Kambe's coupling scheme for a Heisenberg magnet on a graph of five sites and eight bonds

Site i has spin sᵢ and spin vector Sᵢ (ħ = 1). Find the lowest eigenvalue E₀, and the fields h at which the magnetization jumps when −hΣᵢ Sᵢᶻ is added, for
  (a) H = S₁·S₂ + S₁·S₄ + S₁·S₅ + S₂·S₄ + S₂·S₅ + S₃·S₄ + S₃·S₅ + 3S₄·S₅, with spin 1/2 on sites 1 and 2; 1 on sites 3, 4 and 5
  (b) H = 3S₁·S₂ + S₁·S₄ + S₁·S₅ + S₂·S₄ + S₂·S₅ + S₃·S₄ + S₃·S₅ + S₄·S₅, with all spins 1
  (c) H = 2S₁·S₂ + 3S₁·S₄ + 3S₁·S₅ + 3S₂·S₄ + 3S₂·S₅ + 3S₃·S₄ + 3S₃·S₅ − S₄·S₅, with all spins 1
  (d) H = 5S₁·S₂ + 3S₁·S₄ + 3S₁·S₅ + 3S₂·S₄ + 3S₂·S₅ + 3S₃·S₄ + 3S₃·S₅ − S₄·S₅, with all spins 1/2

(a) Let A = S₁ + S₂, B = A + S₃, C = S₄ + S₅, S = B + C. Then
  H = S₁·S₂ + 3S₄·S₅ + B·C = (1/2)A² − (1/2)B² + C² + (1/2)S² − 27/4.
These squares commute, a group of spin p has the square p(p + 1), and only the triangle rule ties their spins. For each spin of each group, keep the least sum of the terms within it, with the spins of its two parts that reach it:
  For A, spin 0 gives 0; 1 gives 1
  For B, spin 0 from (1, 1) gives 1; 1 from (0, 1) gives −1; 2 from (1, 1) gives 1 − 3 = −2
  For C, spin 0 gives 0; 1 gives 2; 2 gives 6
  For S, spin 0 from (0, 0) gives 1; 1 from (1, 0) gives −1 + 1 = 0; 2 from (2, 0) gives −2 + 3 = 1; 3 from (2, 1) gives −2 + 2 + 6 = 6; 4 from (2, 2) gives −2 + 6 + 10 = 14

So E₀ = −27/4, at total spin 1. Minimizing each square separately would give −39/4, 44% too low. The slopes of the lower convex hull of the last line are the fields: the magnetization jumps to 2 at h = 1, to 3 at h = 5 and to 4 at h = 8.

(b) With the same groups,
  H = 3S₁·S₂ + S₄·S₅ + B·C = (3/2)A² − (1/2)B² + (1/2)S² − 8.
The least partial sums are
  For A, spin 0 gives 0; 1 gives 3; 2 gives 9
  For B, spin 0 from (1, 1) gives 3; 1 from (0, 1) gives −1; 2 from (1, 1) gives 3 − 3 = 0; 3 from (2, 1) gives 9 − 6 = 3
  For C, spin 0 gives 0; 1 gives 0; 2 gives 0
  For S, spin 0 from (1, 1) gives −1; 1 from (1, 0) gives −1 + 1 = 0; 2 from (1, 1) gives −1 + 3 = 2; 3 from (1, 2) gives −1 + 6 = 5; 4 from (2, 2) gives 10; 5 from (3, 2) gives 3 + 15 = 18

So E₀ = −1 − 8 = −9, at total spin 0. Minimizing each square separately would give −14, 56% too low. The magnetization jumps to 1 at h = 1, to 2 at h = 2, to 3 at h = 3, to 4 at h = 5 and to 5 at h = 8.

(c) With the same groups,
  H = 2S₁·S₂ − S₄·S₅ + 3B·C = A² − (3/2)B² − 2C² + (3/2)S² − 2.
The least partial sums are
  For A, spin 0 gives 0; 1 gives 2; 2 gives 6
  For B, spin 0 from (1, 1) gives 2; 1 from (0, 1) gives −3; 2 from (1, 1) gives 2 − 9 = −7; 3 from (2, 1) gives 6 − 18 = −12
  For C, spin 0 gives 0; 1 gives −4; 2 gives −12
  For S, spin 0 from (2, 2) gives −7 − 12 = −19; 1 from (3, 2) gives −12 − 12 + 3 = −21; 2 from (3, 2) gives −12 − 12 + 9 = −15; 3 from (3, 2) gives −12 − 12 + 18 = −6; 4 from (3, 2) gives −12 − 12 + 30 = 6; 5 from (3, 2) gives −12 − 12 + 45 = 21

So E₀ = −21 − 2 = −23, at total spin 1. Minimizing each square separately would give −32, 39% too low. The magnetization jumps to 2 at h = 6, to 3 at h = 9, to 4 at h = 12 and to 5 at h = 15.

(d) With the same groups,
  H = 5S₁·S₂ − S₄·S₅ + 3B·C = (5/2)A² − (3/2)B² − 2C² + (3/2)S² − 3.
The least partial sums are
  For A, spin 0 gives 0; 1 gives 5
  For B, spin 1/2 from (0, 1/2) gives −9/8; 3/2 from (1, 1/2) gives 5 − 45/8 = −5/8
  For C, spin 0 gives 0; 1 gives −4
  For S, spin 1/2 from (1/2, 1) gives −9/8 − 4 + 9/8 = −4; 3/2 from (1/2, 1) gives −9/8 − 4 + 45/8 = 1/2; 5/2 from (3/2, 1) gives −5/8 − 4 + 105/8 = 17/2

So E₀ = −4 − 3 = −7, at total spin 1/2. Minimizing each square separately would give −23/2, 64% too low. The magnetization jumps to 3/2 at h = 9/2 and to 5/2 at h = 8.